Checking a proposed bound for eight Majorana fermions with seven couplings

The γᵢ are Hermitian, with γᵢγⱼ + γⱼγᵢ = 2δᵢⱼ, and act on 16 states, of both fermion parities. A string is a Hermitian product such as iγ₁γ₂, and squares to 1. A bound on the lowest eigenvalue E₀ is claimed by adding the numbered lines. Is the proof sound, and is the claim true?
  (a) H = 2iγ₄γ₆ + 2γ₁γ₂γ₃γ₇ + 4γ₁γ₂γ₅γ₇ − γ₁γ₂γ₅γ₈ − 4γ₁γ₂γ₆γ₇ − γ₁γ₄γ₆γ₇ + 2γ₃γ₅γ₆γ₇
    (1) 2iγ₄γ₆ + 2γ₃γ₅γ₆γ₇ ≥ −2, as when one string is ±1 the rest have mean 0
    (2) 2γ₁γ₂γ₃γ₇ + 4γ₁γ₂γ₅γ₇ − 4γ₁γ₂γ₆γ₇ ≥ −4, as when one string is ±1 the rest have mean 0
    (3) −γ₁γ₄γ₆γ₇ − γ₁γ₂γ₅γ₈ ≥ −√2, as these anticommute
    Claim: E₀ ≥ −6 − √2
  (b) H = 2iγ₄γ₆ + γ₁γ₂γ₃γ₇ − 4γ₁γ₂γ₅γ₇ + γ₁γ₂γ₅γ₈ − γ₁γ₂γ₆γ₇ + 4γ₁γ₄γ₆γ₇ + 3γ₃γ₅γ₆γ₇
    (1) 2iγ₄γ₆ + 3γ₃γ₅γ₆γ₇ ≥ −3, as when one string is ±1 the rest have mean 0
    (2) γ₁γ₂γ₃γ₇ − 4γ₁γ₂γ₅γ₇ − γ₁γ₂γ₆γ₇ ≥ −3√2, as these anticommute
    (3) 4γ₁γ₄γ₆γ₇ + γ₁γ₂γ₅γ₈ ≥ −√17, as these anticommute
    Claim: E₀ ≥ −3 − 3√2 − √17
  (c) H = −2iγ₄γ₆ + 3γ₁γ₂γ₃γ₇ − 2γ₁γ₂γ₅γ₇ + 2γ₁γ₂γ₅γ₈ + γ₁γ₂γ₆γ₇ + 2γ₁γ₄γ₆γ₇ − γ₃γ₅γ₆γ₇
    (1) −2iγ₄γ₆ − γ₃γ₅γ₆γ₇ ≥ −2, as when one string is ±1 the rest have mean 0
    (2) 3γ₁γ₂γ₃γ₇ − 2γ₁γ₂γ₅γ₇ + γ₁γ₂γ₆γ₇ ≥ −√14, as these anticommute
    (3) 2γ₁γ₄γ₆γ₇ + 2γ₁γ₂γ₅γ₈ ≥ −2, as when one string is ±1 the rest have mean 0
    Claim: E₀ ≥ −4 − √14

Proved bounds are rounded outwards (lower ones down, upper ones up). Percentages come from the rounded numbers as printed.

(a) Line by line:
(1) (2iγ₄γ₆ + 2γ₃γ₅γ₆γ₇)² = 8, so the minimum is −2√2, not −2. It is reached where no one string is ±1.
(2) (2γ₁γ₂γ₃γ₇ + 4γ₁γ₂γ₅γ₇ − 4γ₁γ₂γ₆γ₇)² = 36, so the minimum is −6, not −4. It is reached where no one string is ±1.
(3) (−γ₁γ₄γ₆γ₇ − γ₁γ₂γ₅γ₈)² = 2, so the minimum is −√2.
The left sides add up to H. With lines (1) and (2) corrected, the argument proves only E₀ ≥ −2√2 − 6 − √2 = −6 − 3√2 ≥ −10.2427, against the claimed −6 − √2 ≈ −7.4142.

For an upper bound, start from the uniform mixture with γ₁γ₂γ₅γ₇ = γ₃γ₅γ₆γ₇ = −1, γ₁γ₄γ₆γ₇ = 1. With c = cos θ and s = sin θ, U = exp(iθG/2) has U†PU = cP + i·sPG if P anticommutes with G. Apply U in turn for
  G = iγ₂γ₄, c₁ = 4/5, s₁ = −3/5
  G = γ₃γ₄γ₅γ₇, c₂ = 12/13, s₂ = −5/13
  G = iγ₃γ₅, c₃ = 15/17, s₃ = −8/17
Only products of the fixed strings have nonzero means in the starting state, so ⟨iγ₄γ₆⟩ = s₂ = −5/13, ⟨γ₁γ₂γ₃γ₇⟩ = c₁s₃ = −32/85, ⟨γ₁γ₂γ₅γ₇⟩ = −c₁c₃ = −12/17, ⟨γ₁γ₂γ₅γ₈⟩ = 0, ⟨γ₁γ₂γ₆γ₇⟩ = −s₁c₂ = 36/65, ⟨γ₁γ₄γ₆γ₇⟩ = c₁ = 4/5, ⟨γ₃γ₅γ₆γ₇⟩ = −c₂ = −12/13. This gives ⟨H⟩ = 2·(−5/13) + 2·(−32/85) + 4·(−12/17) − 4·(36/65) − 4/5 + 2·(−12/13) ≤ −9.2072. That is below the claimed bound, so the claim is false.

Hence −10.2427 ≤ E₀ ≤ −9.2072, a gap of 11% of the trial energy's depth below the spectrum's mean (at 0). Numerically (uncertified) E₀ ≈ −9.5742, so the lower bound has 65% of the slack.

(b) Line by line:
(1) (2iγ₄γ₆ + 3γ₃γ₅γ₆γ₇)² = 13, so the minimum is −√13, not −3. It is reached where no one string is ±1.
(2) (γ₁γ₂γ₃γ₇ − 4γ₁γ₂γ₅γ₇ − γ₁γ₂γ₆γ₇)² = 18, so the minimum is −3√2.
(3) (4γ₁γ₄γ₆γ₇ + γ₁γ₂γ₅γ₈)² = 17, so the minimum is −√17.
The left sides add up to H. With line (1) corrected, the argument proves only E₀ ≥ −√13 − 3√2 − √17 = −3√2 − √13 − √17 ≥ −11.9713, against the claimed −3 − 3√2 − √17 ≈ −11.3657.

For an upper bound, start from the uniform mixture with γ₁γ₂γ₅γ₇ = 1, γ₁γ₄γ₆γ₇ = γ₃γ₅γ₆γ₇ = −1. Apply U in turn for
  G = γ₃γ₄γ₅γ₇, c₁ = 4/5, s₁ = −3/5
  G = iγ₃γ₅, c₂ = 24/25, s₂ = 7/25
Then ⟨iγ₄γ₆⟩ = s₁ = −3/5, ⟨γ₁γ₂γ₃γ₇⟩ = −s₂ = −7/25, ⟨γ₁γ₂γ₅γ₇⟩ = c₂ = 24/25, ⟨γ₁γ₂γ₅γ₈⟩ = ⟨γ₁γ₂γ₆γ₇⟩ = 0, ⟨γ₁γ₄γ₆γ₇⟩ = −1, ⟨γ₃γ₅γ₆γ₇⟩ = −c₁ = −4/5. This gives ⟨H⟩ = 2·(−3/5) − 7/25 − 4·(24/25) + 4·(−1) + 3·(−4/5) = −11.72. That is below the claimed bound, so the claim is false.

Hence −11.9713 ≤ E₀ ≤ −11.72, a gap of 2.1% of the trial energy's depth below the spectrum's mean (at 0). Numerically E₀ ≈ −11.8358, so the lower bound has 54% of the slack.

(c) Line by line:
(1) (−2iγ₄γ₆ − γ₃γ₅γ₆γ₇)² = 5, so the minimum is −√5, not −2. It is reached where no one string is ±1.
(2) (3γ₁γ₂γ₃γ₇ − 2γ₁γ₂γ₅γ₇ + γ₁γ₂γ₆γ₇)² = 14, so the minimum is −√14.
(3) (2γ₁γ₄γ₆γ₇ + 2γ₁γ₂γ₅γ₈)² = 8, so the minimum is −2√2, not −2. It is reached where no one string is ±1.
The left sides add up to H. With lines (1) and (3) corrected, the argument proves only E₀ ≥ −√5 − √14 − 2√2 = −2√2 − √5 − √14 ≥ −8.8062, against the claimed −4 − √14 ≈ −7.7417.

For an upper bound, start from the uniform mixture with iγ₂γ₃ = iγ₄γ₆ = iγ₁γ₇ = 1. Apply U in turn for
  G = iγ₂γ₄γ₅γ₆γ₇γ₈, c₁ = 21/29, s₁ = 20/29
  G = iγ₃γ₅, c₂ = 12/13, s₂ = −5/13
  G = γ₃γ₄γ₅γ₇, c₃ = 24/25, s₃ = 7/25
Then ⟨iγ₄γ₆⟩ = c₃ = 24/25, ⟨γ₁γ₂γ₃γ₇⟩ = −c₂ = −12/13, ⟨γ₁γ₂γ₅γ₇⟩ = −s₂ = 5/13, ⟨γ₁γ₂γ₅γ₈⟩ = −s₁c₂c₃ = −1152/1885, ⟨γ₁γ₂γ₆γ₇⟩ = 0, ⟨γ₁γ₄γ₆γ₇⟩ = −c₁ = −21/29, ⟨γ₃γ₅γ₆γ₇⟩ = s₃ = 7/25. This gives ⟨H⟩ = −2·(24/25) + 3·(−12/13) − 2·(5/13) + 2·(−1152/1885) + 2·(−21/29) − 7/25 ≤ −8.4090. That is below the claimed bound, so the claim is false.

Hence −8.8062 ≤ E₀ ≤ −8.4090, a gap of 4.7% of the trial energy's depth below the spectrum's mean (at 0). Numerically E₀ ≈ −8.5645, so the lower bound has 61% of the slack.